Contact wells on a network of wires

(a) A network has the vertices A, B, C, D, wires of lengths AB = 1, AC = 1, CD = 1 and BD = 1, and one infinite lead at A, one infinite lead at B, one infinite lead at C and two infinite leads at D. A continuous ψ on it has the energy ∫ψ′² − Σgᵢψ(i)², with g = (1/2, 1, 3, 2) at the vertices. Enclose the lowest energy E₀.
(b) As in (a), with g = (3, 1, 3, 2).

Bounds are rounded outwards (lower ones down, upper ones up). Gaps and percentages come from the rounded numbers as printed.

(a) At fixed values v on the wells, the least ∫(ψ′² + κ²ψ²) is κv·Mv. A stretch of length L adds coth κL to M's diagonal at both ends and −1/sinh κL between them, and a half-line adds 1. So E₀ ≥ −κ² exactly when κM − diag g ≥ 0, and as no off-diagonal entry is positive it is enough that κ(Mv)ᵢ ≥ gᵢvᵢ for one positive v. Rational e^κ makes M rational.

κ = ln 4 gives (coth, 1/sinh) = (17/15, 8/15) for L = 1. With v = (1, 1, 1, 1),
  (11/5) ln 4 ≥ 1/2, as (Mv)₁ = 49/15 − 8/15 − 8/15 = 11/5
  (11/5) ln 4 ≥ 1, as (Mv)₂ = −8/15 + 49/15 − 8/15 = 11/5
  (11/5) ln 4 ≥ 3, as (Mv)₃ = −8/15 + 49/15 − 8/15 = 11/5
  (16/5) ln 4 ≥ 2, as (Mv)₄ = −8/15 − 8/15 + 64/15 = 16/5
so E₀ ≥ −ln²4 > −1.922.

κ = ln(11/4) gives (coth, 1/sinh) = (137/105, 88/105) for L = 1. With v = (7, 5, 20, 8),
  (151/35) ln(11/4) ≥ 7/2, as (Mv)₁ = 379/15 − 88/21 − 352/21 = 151/35
  (115/21) ln(11/4) ≥ 5, as (Mv)₂ = −88/15 + 379/21 − 704/105 = 115/21
  (1252/21) ln(11/4) ≥ 60, as (Mv)₃ = −88/15 + 1516/21 − 704/105 = 1252/21
  (1672/105) ln(11/4) ≥ 16, as (Mv)₄ = −88/21 − 352/21 + 3872/105 = 1672/105
so E₀ ≥ −ln²(11/4) > −1.024.

κ = ln(8/3) gives (coth, 1/sinh) = (73/55, 48/55) for L = 1. Then v = (1, 1, 3, 1) has Mv = (9/55, 21/11, 507/55, 64/55), and κv·Mv = (9/55 + 21/11 + 1521/55 + 64/55) ln(8/3) < 1/2 + 1 + 27 + 2 = Σgv². So E₀ ≤ −ln²(8/3) < −0.962.

So −1.024 ≤ E₀ ≤ −0.962, a gap of 6.2% of |E₀|. Numerically (uncertified) E₀ ≈ −1.0016. On the same scale the lower bounds −1.922 and −1.024 miss it by 92% and 2.2%, and the upper by 4.0%.

(b) κ = ln 4 gives (coth, 1/sinh) = (17/15, 8/15) for L = 1. With v = (1, 1, 1, 1),
  (11/5) ln 4 ≥ 3, as (Mv)₁ = 49/15 − 8/15 − 8/15 = 11/5
  (11/5) ln 4 ≥ 1, as (Mv)₂ = −8/15 + 49/15 − 8/15 = 11/5
  (11/5) ln 4 ≥ 3, as (Mv)₃ = −8/15 + 49/15 − 8/15 = 11/5
  (16/5) ln 4 ≥ 2, as (Mv)₄ = −8/15 − 8/15 + 64/15 = 16/5
so E₀ ≥ −ln²4 > −1.922.

κ = ln(10/3) gives (coth, 1/sinh) = (109/91, 60/91) for L = 1. With v = (11, 4, 11, 4),
  (357/13) ln(10/3) ≥ 33, as (Mv)₁ = 3399/91 − 240/91 − 660/91 = 357/13
  (48/13) ln(10/3) ≥ 4, as (Mv)₂ = −660/91 + 1236/91 − 240/91 = 48/13
  (357/13) ln(10/3) ≥ 33, as (Mv)₃ = −660/91 + 3399/91 − 240/91 = 357/13
  (100/13) ln(10/3) ≥ 8, as (Mv)₄ = −240/91 − 660/91 + 1600/91 = 100/13
so E₀ ≥ −ln²(10/3) > −1.450.

κ = ln 3 gives (coth, 1/sinh) = (5/4, 3/4) for L = 1. Then v = (2, 1, 2, 1) has Mv = (19/4, 5/4, 19/4, 9/4), and κv·Mv = (19/2 + 5/4 + 19/2 + 9/4) ln 3 < 12 + 1 + 12 + 2 = Σgv². So E₀ ≤ −ln²3 < −1.206.

So −1.450 ≤ E₀ ≤ −1.206, a gap of 17% of |E₀|. Numerically (uncertified) E₀ ≈ −1.4261. On the same scale the lower bounds −1.922 and −1.450 miss it by 35% and 1.7%, and the upper by 15%.